Three strictly correlated electrons in a dome-shaped dot

In the continuous plane, three electrons have a density ρ ∝ √(1 − r²/4) for r < 2. Pairs at distance d repel with w = 1/d − 1/√(d² + 4). V is the least mean repulsion of any plan, a joint distribution of the 3 positions with density ρ.

Bounds on V are rounded outwards (lower ones down, upper ones up), and percentages come from the printed numbers unless stated otherwise.

A first bound uses only ∫r²ρ = 3·1.6 = 4.8. As Σ_{i<j} d² = 3Σ|r_i|² − |Σr_i|², the mean d² of the 3 pairs is at most 1·4.8 = 4.8, and since w is falling and convex in d², V is at least 3 times w at that d²: V ≥ 0.358.

Upper bounds. The mean number N(r) within r is 1, 2 at r = 0.973, 1.44. Cut ρ into 1200 thin annuli of equal weight, deal them into 400 equally likely configurations, optimize each one's angles and rotate it at random. Placing electrons at N(r) = t, 1 + t, 2 + t for 0 < t < 1 gives V ≤ 0.47268, the zigzag t, 2 − t, 2 + t gives 0.44602, and annealing the deal gives 0.43808 (2 s).

Lower bounds. Suppose w ≥ g = u(r) + u(r′) + Σ_{l≤L} K_l(r, r′) cos lθ at all radii and mutual angles θ, where each kernel K_l is positive semidefinite. Summed over all pairs and self-pairs, its term is a sum of squared multipole moments, which average at least those of ρ (zero for l > 0). So V ≥ 2∫ρu + ½∬ρρK₀ − ½Σ∫ρK_l(r, r). A semidefinite program finds g in 16 radial splines, and interval arithmetic checks it everywhere, lowering it slightly where needed. Gaps to the best plan are relative to its repulsion:
L | unknowns | V ≥ | gap | time | g at r = r′ = 1.2
0 | 136 | 0.33724 | 23% | 3 s | 0.097
1 | 272 | 0.43758 | 0.11% | 3 s | 0.189 + 0.109 cos θ
2 | 408 | 0.43762 | 0.11% | 4 s | 0.190 + 0.111 cos θ + 0.001 cos 2θ
3 | 544 | no gain | 0.11% | 5 s | 0.190 + 0.111 cos θ + 0.001 cos 2θ
Terms of g under 0.0005 in size are left out.

So 0.43762 ≤ V ≤ 0.43808. What follows is uncertified. In the best plan, multipole fluctuations account for 31% of the unrounded gap (l = 0), 10% (l = 1) and 10% (l = 2). The rest is any other l, w − g on the plan's pairs, and discretization.

The bound's derivative approximates the Kantorovich potential v = δV/δρ; a trap −v would balance the repulsion. The last three columns are averages over the best plan, for an electron at r and for the count within r:
r | N(r) | ρ | v − v(1.8) | outward force | distance to nearest neighbour | count's variance
0.42 | 0.20 | 0.35 | 0.402 | 0.27 | 1.9 | 0.16
0.74 | 0.59 | 0.33 | 0.306 | 0.32 | 1.8 | 0.24
0.92 | 0.90 | 0.32 | 0.247 | 0.33 | 1.7 | 0.24
1.1 | 1.25 | 0.30 | 0.189 | 0.32 | 1.8 | 0.19
1.2 | 1.46 | 0.29 | 0.158 | 0.31 | 1.9 | 0.39
1.4 | 1.91 | 0.26 | 0.0993 | 0.28 | 1.8 | 0.68
1.5 | 2.13 | 0.24 | 0.0721 | 0.26 | 1.9 | 0.66
1.6 | 2.35 | 0.21 | 0.0464 | 0.25 | 1.9 | 0.62
1.8 | 2.75 | 0.16 | 0 | 0.21 | 2.0 | 0.30

How closely the rounded series for g follow w at r = r′ = 1.2 (rounded and not yet lowered, they can slightly exceed it):
θ | w | L = 1 | L = 2 | L = 3
15° | 2.698 | 0.294 | 0.298 | 0.298
30° | 1.132 | 0.283 | 0.287 | 0.287
45° | 0.634 | 0.266 | 0.268 | 0.268
60° | 0.405 | 0.244 | 0.245 | 0.245
75° | 0.281 | 0.217 | 0.218 | 0.218
90° | 0.208 | 0.189 | 0.189 | 0.189
105° | 0.163 | 0.161 | 0.160 | 0.160
120° | 0.134 | 0.135 | 0.134 | 0.134
150° | 0.105 | 0.095 | 0.094 | 0.094
180° | 0.097 | 0.080 | 0.080 | 0.080

Each program's dual is a relaxed pair distribution. In any plan 3 + 2⟨Σ_{i<j} cos lθ⟩ is a mean square, but these distributions need to keep it nonnegative only for l ≤ L:
l | L = 1 | L = 2 | L = 3 | plan
1 | 0.1 | 0.1 | 0.1 | 0.04
2 | 0.04 | 0.1 | 0.1 | 0.1
3 | 9 | 8 | 8 | 8
4 | 0.5 | 0.5 | 0.5 | 0.7
5 | 0.5 | 0.6 | 0.6 | 0.4
6 | 7 | 7 | 7 | 7

Some of the plan's configurations, as radii and angles from the outermost, with their repulsion before rounding:
1.7 at 0°, 1.7 at 118°, 0.30 at 239°: repulsion 0.386
1.6 at 0°, 1.5 at 112°, 0.52 at 238°: repulsion 0.432
1.4 at 0°, 1.4 at 112°, 0.68 at 236°: repulsion 0.457
2.0 at 0°, 0.90 at 107°, 0.81 at 254°: repulsion 0.424
1.9 at 0°, 0.92 at 108°, 0.80 at 253°: repulsion 0.432